Is there a gap in a qubit chain with the move 011 ↔ 110?

Each site of an infinite chain has the states |0⟩, |1⟩, and H = Σhᵢ, where hᵢ acts on 3 consecutive sites as 2P₁ + (1/2)P₂, with orthogonal projectors on
P₁: 2|011⟩ − |110⟩
P₂: |000⟩
Bound Δ, the infimum of the positive spectrum over all finite defects and domain walls between zero-energy states.

All bounds are rounded outwards (lower ones down, upper ones up). The percentage width comes from the printed bounds.

The moves conserve the count N(1). Up to period 3, the repeating patterns on which no term acts are 1, 01 and 001.

Upper bounds. H maps a finite defect in such patterns only to other shapes and positions of it, and any positive level among these is at least Δ (z is the Bloch phase per step, tried at ±1). A search of hundreds of defects for low levels gave these examples:
- …111 0 111… only hops, in steps of 2. On it 5H = 10 − 4z − 4z⁻¹. At z = 1 this is 2/5.
- …111 0 001001… reaches more than 1000 shapes. Keeping 3, 10, 40, 200, 1000 of them, always adding the narrowest neighbour (widths up to 4, 7, 11, 15, 19), and minimizing ⟨H²⟩/⟨H⟩, which ignores zero modes, gives Δ ≤ 0.767, 0.447, 0.320, 0.2843, 0.2779.

On 4 sites, h₁+h₂ splits the strings on which it acts into connected classes:
0000: 1
0001 (and 1 more with this spectrum): 1/2
0011 0110 1100: [[8,−4,0], [−4,10,−4], [0,−4,2]]/5, eigenvalues 0, 6/5, 14/5
0111 1101 (and 1 more with this spectrum): [[8,−4], [−4,2]]/5, eigenvalues 0, 2

On 5 sites, h₁+h₂+h₃ has these classes:
00000: 3/2
00001 (and 1 more with this spectrum): 1
00010 (and 2 more with this spectrum): 1/2
00011 00110 01100 11000: [[21,−8,0,0], [−8,20,−8,0], [0,−8,20,−8], [0,0,−8,9]]/10, characteristic polynomial 100x⁴ − 700x³ + 1597x² − 1316x + 292, eigenvalues 0.347, 1.15, 2.28, 3.23
00111 01101 11001 (and 3 more with this spectrum): [[8,−4,0], [−4,10,−4], [0,−4,2]]/5, eigenvalues 0, 6/5, 14/5
10111 11101: [[8,−4], [−4,2]]/5, eigenvalues 0, 2

A short certificate, checked exactly, is M = 0.41{h₁,h₂} + 0.59{h₂,h₃} + {h₁,h₃} + ΣᵢΣ_P aᵢ(P) g(P) Pᵢ ≥ 0, where h = Σg(P) P:
projector | g | a₁, a₂, a₃ | g − Σa
P₁ | 2 | 0.87, 0.3, 0.75 | 0.08
P₂ | 1/2 | 0.01, 0.01, 0.4 | 0.08
The anticommutators have total weight 1 at each distance up to 2, as in H², and farther terms commute and have products ≥ 0. So the translates of M add up to at most H² − 0.08H, and Δ ≥ 0.08. On each class of connected states on which a term acts, M is
00000: 121/100
00001: 43/200
00010 (and 1 more with this spectrum): 1/200
00011 00110 01100 11000: [[14025,−8776,1888,0], [−8776,7676,−4768,1312], [1888,−4768,10184,−6136], [0,1312,−6136,4740]]/5000, eigenvalues 0.00174, 0.284, 2.56, 4.48
00111 01101 11001: [[600,−956,328], [−956,2546,−1034], [328,−1034,435]]/1250, eigenvalues 0, 0.193, 2.67
01000: 1/5
01011 01110 11010 (and 1 more with this spectrum): [[300,−470,160], [−470,743,−254], [160,−254,87]]/250, characteristic polynomial x(500x² − 2260x + 21), eigenvalues 0, 0.00931, 4.51
10000: 1/2
10011 10110 11100: [[1500,−1694,472], [−1694,1919,−536], [472,−536,150]]/1250, eigenvalues 0, 0.00261, 2.85
10111 11101: [[12,−6], [−6,3]]/25, eigenvalues 0, 3/5

Lower bounds. Let εₘ be the least nonzero level of m consecutive terms with open ends. Terms more than 2 apart commute, so their products are ≥ 0, and ‖h‖ ≤ 2. Squaring the block and adding its translates, as Knabe did, then gives Δ ≥ (mεₘ − 2² × 2)/(m − 2), which no length below makes positive. More flexibly, a semidefinite program makes Σᵢⱼhᵢhⱼ/(m − |i − j|) − γΣhᵢ/m + Y⊗1 − 1⊗Y ≥ 0 on the block, where Y acts on the excited states of m − 1 terms, within each class of strings that they connect. Over all translates Y cancels and only distant products are missing, so H² ≥ γH and Δ ≥ γ.
m | largest matrix | εₘ ≥ | in the class of | unknowns in Y | γ | seconds
3 | 4 | 0.3466 | 00011 | 8 | 0.175 | 0.04
4 | 6 | 0.3466 | 000111 | 29 | 0.261 | 0.07
5 | 10 | 0.3030 | 0001111 | 89 | 0.2684 | 0.2
6 | 15 | 0.3030 | 00011111 | 265 | 0.2724 | 0.3
7 | 21 | 0.2874 | 000111111 | 764 | 0.2755 | 1
8 | 35 | 0.2874 | 0001111111 | 2185 | 0.2756 | 4
9 | 56 | 0.2811 | 00011111111 | 6227 | 0.2762 | 50

What mattered at m = 7. Each version of that inequality is limited by a worst block state (uncertified), whose products at distance 0, 1, … add up to about the best γ, in units of its energy. With Y = 0 it has 5, <1, 18, 2, 30, 5, 40% of its energy on successive terms, whereas Y forces equal shares.
version | % of its energy in the leading parts of h | products by distance | γ
Y = 0 | P₁: 56, P₂: 44 | 1.3425, −0.2474, −1.0993, 0.0039, 0.0017, 0.0002, ≈0 | 0.00156
no products beyond distance 2 | P₂: 66, P₁: 34 | 1.013, −0.118, −0.629 | 0.266
full | P₂: 66, P₁: 34 | 1.003, −0.119, −0.611, 0.002, 0.001, ≈0, 0.0001 | 0.2755

So 0.2762 ≤ Δ ≤ 0.2779, a width of 0.61% of the upper bound.